Band bottom of a tetragonal array of quantum dots with space group P4/nmm

A particle in the infinite continuum has H = −∇²/(4π²) + V. The cell is spanned by perpendicular vectors of lengths 1, 1 and 0.8. With centres in fractional coordinates, V = −0.5 in balls of radius 0.27 centred at (1/4, 1/4, 0.15) and (3/4, 3/4, 0.85); and V = 0 elsewhere. Bound its least energy E₀.

Bounds are rounded outwards (lower ones down, upper ones up), and each term in a sum's upper bound is rounded up. Percentage widths come from the printed numbers.

The balls fill f = 2×(4π/3)×0.27³/0.8 ≈ 0.20611989 of the cell. So ⟨V⟩ ≈ −0.1030599, its variance is σ² ≈ 0.04091, and −0.5 ≤ E₀ ≤ −0.1030. Wave vectors are listed in the reciprocal basis, so exp(2πi G·r) is periodic for integers G = (h, j, l), and |G|² = h² + j² + 1.5625l². The ground state is periodic, and every wave but the constant has kinetic energy t = |G|² ≥ 1. Temple's bound is ⟨V⟩ − σ²/(1 − 0.5 − ⟨V⟩) ≥ −0.1709. Capping all those t at 1 lowers H to 1 + V minus the projector on the constant. So E is a lower bound if 1 + V − E is positive, with harmonic mean at least 1. At E = −0.1569 that mean is 1/(0.20611989/0.6569 + 0.79388011/1.1569) ≈ 1.00001.

The Fourier coefficients are V(G) = V f F S, where F = 3(sin x − x cos x)/x³ at x = 2π|G| × radius, and S is the mean of exp(−2πi G·r) over the centres. Let w sum |V(G)|² over a set of equivalent G, so that by Parseval the w total σ². Among the first shells, it vanishes for (1, 0, 0) and (2, 1, 0). Off the constant, H ≥ t − 0.5, so by the Schur complement any E below 0.5 with Σ w/(t − 0.5 − E) ≤ ⟨V⟩ − E is a lower bound. Try E = −0.1209, with F and w calculated from unrounded values:

G | count | t | x | F | S | w | w/(t − 0.3791) ≤
(0, 0, 1) | 2 | 1.5625 | 2.12 | 0.617 | 0.588 | 0.002792 | 0.00236
(1, 1, 0) | 4 | 2 | 2.40 | 0.531 | −1 | 0.011975 | 0.00739
(1, 0, 1) | 8 | 2.5625 | 2.72 | 0.432 | −0.809 | 0.01040 | 0.00477
(1, 1, 1) | 8 | 3.5625 | 3.20 | 0.287 | −0.588 | 0.002411 | 0.00076
(2, 0, 0) | 4 | 4 | 3.39 | 0.233 | −1 | 0.002313 | 0.00064
(2, 0, 1) | 8 | 5.5625 | 4.00 | 0.087 | −0.588 | 0.000221 | 0.00005

The remaining 0.0108, or 26% of σ², has t ≥ 6.25 and adds at most 0.00184. The total, 0.01781, is under ⟨V⟩ − E ≥ 0.01784, so E₀ ≥ −0.1209, which beats −0.1569.

In real space, cut out a ball of radius 0.373 around each dot, with a free (Neumann) wall, which can only lower the energy. These don't overlap, and H ≥ 0 between them. At E = −0.2015 the radial solution sin(qr)/r has q ≈ 3.433, no node, and u′/u ≈ −1.127 at r = 0.27. The outer solution, with decay rate 2.820 and no slope at the wall, has the lower value −1.128 there. Joined, they make a positive u with Hu ≥ Eu, so E₀ ≥ −0.2015, which is no better than −0.1209.

Now keep all waves below t = Λ, and write [g] for a function's matrix in them. Schur's bound subtracts ([V²] − [V]²)/(Λ − 0.5 − E) from [V]. Capping the kinetic energy at Λ replaces [V] by [1/(Λ + V − E)]⁻¹ − Λ + E, since a positive g is at least [1/g]⁻¹. Either way, E is a lower bound if t plus that matrix has no eigenvalue below E.

waves | Λ | Ritz (upper) | Schur | capped | width/(⟨V⟩ − E₀) | time
1 | 1 | −0.103 | −0.165 | −0.157 | 359% | 4 ms
19 | 3.56 | −0.1158 | −0.1218 | −0.1213 | 37% | 5 ms
47 | 6.25 | −0.1176 | −0.1197 | −0.1196 | 13% | 8 ms
153 | 13 | −0.11791 | −0.11864 | −0.11862 | 4.7% | 39 ms
395 | 24.25 | −0.11804 | −0.11834 | −0.11834 | 2.0% | 0.3 s
1011 | 45 | −0.11811 | −0.11823 | −0.11823 | 0.80% | 3.2 s

So −0.11823 ≤ E₀ ≤ −0.11811. The table's percentages take ⟨V⟩ − E₀ as 0.0150501. From 153 waves on, the width falls about as Λ^−1.4. The Ritz state has kinetic energy 0.017, and 27% of its weight in the balls, which fill 21%.

Second-order perturbation theory has Σw/t ≈ 0.00179 + 0.00599 + 0.00406 + 0.00068 + 0.00058 + 0.00004, plus at most 0.00173. Its energy, in [−0.1180, −0.1161], is provably too high.

At other strengths:

V scaled by | ⟨V⟩ | capped, one wave | E₀ from 395 waves
−1 | 0.1031 | 0.0721 | [0.09065, 0.09089]
0.25 | −0.0258 | −0.0286 | [−0.02665, −0.02663]
1 | −0.1031 | −0.1569 | [−0.11834, −0.11804]
4 | −0.4122 | −1.3138 | [−0.7261, −0.7204]